Bottom of the lowest band, from local energies, in a face-centred cubic lattice with space group Fm3̄

A particle in the infinite continuum has H = −∇² + V, where

V = −2.5 C₁ − 0.2 C₂
C₁ = cos x cos y cos z
C₂ = cos(4x + 2y) + cos(4x − 2y) + cyclic

Lengths are in units of a/2π and energies of (2πħ/a)²/2m, for a cube of side a. Reciprocal vectors G = (h, j, l) have integer entries that are all even or all odd, and |G|² = h² + j² + l². Bound the least energy E₀, which is measured from V's mean. “+ cyclic” adds the two images, under x → y → z → x, of all the terms before it in its sum.

Bounds are rounded outwards (lower ones down, upper ones up). Percentages come from the printed numbers.

Term by term, V ≥ v = −(2.5×1 + 0.2×6) = −3.7. To improve on E₀ ≥ −3.7, write H = (∇ + ∇S)†·(∇ + ∇S) + ε, with S real and periodic. Here ε = V + ∇²S − |∇S|² is the local energy of exp(−S). The first term is nonnegative and annihilates exp(−S), so min ε ≤ E₀ ≤ max ε (Barta).

Build S from C₁ and C₂. Each symmetrized wave C below has −∇²C = tC, so its coefficient in ∇Cᵢ·∇Cⱼ is that in CᵢCⱼ times (tᵢ + tⱼ − t)/2.

wave | t | size at most
C₁ | 3 | 1
C₂ | 20 | 6
C₃ = cos 2x + cos 2y + cos 2z | 4 | 3
C₄ = cos(2x + 2y) + cos(2x − 2y) + cyclic | 8 | 6
C₅ = cos 3x cos y cos z + cyclic | 11 | 3
C₆ = cos 2x cos 2y cos 2z | 12 | 1
C₇ = cos 4x + cos 4y + cos 4z | 16 | 3
C₈ = cos 3x cos 3y cos z + cyclic | 19 | 3
C₉ = cos 4x cos 2y cos 2z + cyclic | 24 | 3
C₁₀ = cos 5x cos y cos z + cyclic | 27 | 3
C₁₁ = cos 5x cos 3y cos z + cyclic | 35 | 3
C₁₂ = cos 6x cos 2y cos 4z + cyclic | 56 | 3
C₁₃ = cos 8x + cos 8y + cos 8z | 64 | 3
C₁₄ = cos(8x + 4y) + cos(8x − 4y) + cyclic | 80 | 6

C₁² = 1/8 + (1/8) C₃ + (1/16) C₄ + (1/8) C₆, so |∇C₁|² = 3/8 + (1/8) C₃ − (1/16) C₄ − (3/8) C₆
C₁C₂ = (1/2) C₅ + (1/2) C₈ + (1/2) C₁₀ + (1/2) C₁₁, so ∇C₁·∇C₂ = 3 C₅ + C₈ − C₁₀ − 3 C₁₁
C₂² = 3 + C₇ + 4 C₉ + 4 C₁₂ + C₁₃ + (1/2) C₁₄, so |∇C₂|² = 60 + 12 C₇ + 32 C₉ − 32 C₁₂ − 12 C₁₃ − 10 C₁₄

For S = s₁C₁ + s₂C₂, ε has mean −0.375 s₁² − 60 s₂², and its terms include C₁ times −2.5 − 3 s₁ and C₂ times −0.2 − 20 s₂.

The coefficients −5/6 and −0.01 would make ∇²S cancel V. Tuned for a term-by-term estimate, S = −0.83 C₁ − 0.01 C₂ gives
ε = −0.2643375 − 0.01 C₁ − 0.0861125 C₃ + 0.04305625 C₄ − 0.0498 C₅ + 0.2583375 C₆ − 0.0012 C₇ − 0.0166 C₈ − 0.0032 C₉ + 0.0166 C₁₀ + 0.0498 C₁₁ + 0.0032 C₁₂ + 0.0012 C₁₃ + 0.001 C₁₄.
The waves add up to at most 1.2159 in size, so E₀ ≥ −1.481.

Tuned for the true minimum, S = −0.73 C₁ − 0.01 C₂ gives
ε = −0.2058375 − 0.31 C₁ − 0.0666125 C₃ + 0.03330625 C₄ − 0.0438 C₅ + 0.1998375 C₆ − 0.0012 C₇ − 0.0146 C₈ − 0.0032 C₉ + 0.0146 C₁₀ + 0.0438 C₁₁ + 0.0032 C₁₂ + 0.0012 C₁₃ + 0.001 C₁₄.
At (0, 0, π/2), ε ≈ −0.533, and subdivision proves −0.537 ≤ ε ≤ 0.32 everywhere.

Since min ε is concave in S, it can be maximized numerically, and then proved by subdivision. The listed waves join S in order of their terms' sizes in the last ε above. The shortfall is measured from the upper end of −0.2764 ≤ E₀ ≤ −0.2763, which Ritz's method and a Schur complement give in 591 fully symmetric functions (the ground state is positive, so it has that symmetry).

waves in S | rounded coefficients of C₁, C₂ | E₀ ≥ | relative shortfall | time
C₁ and C₂ | −0.73, −0.010 | −0.536 | 94% | 0.8 s
+ C₃, C₄ | −0.72, −0.009 | −0.415 | 50% | 1.5 s
+ C₅, C₆, C₁₁ | −0.80, −0.010 | −0.317 | 15% | 0.9 s
+ C₇, C₈, C₉, C₁₀, C₁₂, C₁₃, C₁₄ | −0.82, −0.010 | −0.293 | 6.0% | 1.4 s

Add one wave to C₁ and C₂ and optimize again, for six of the twelve others. C₃ with a rounded coefficient of −0.032 gives E₀ ≥ −0.421 (removing 44% of the shortfall), C₆ with 0.029 gives −0.455 (31%) and C₁₁ with 0.0013 gives −0.511 (9.6%). C₄, C₅ and C₈ each remove little or nothing.

Second-order perturbation theory gives −2.5²×(1/8)/3 − 0.2²×3/20 ≈ −0.2664, which is provably too high, by about 3.6% of |E₀|.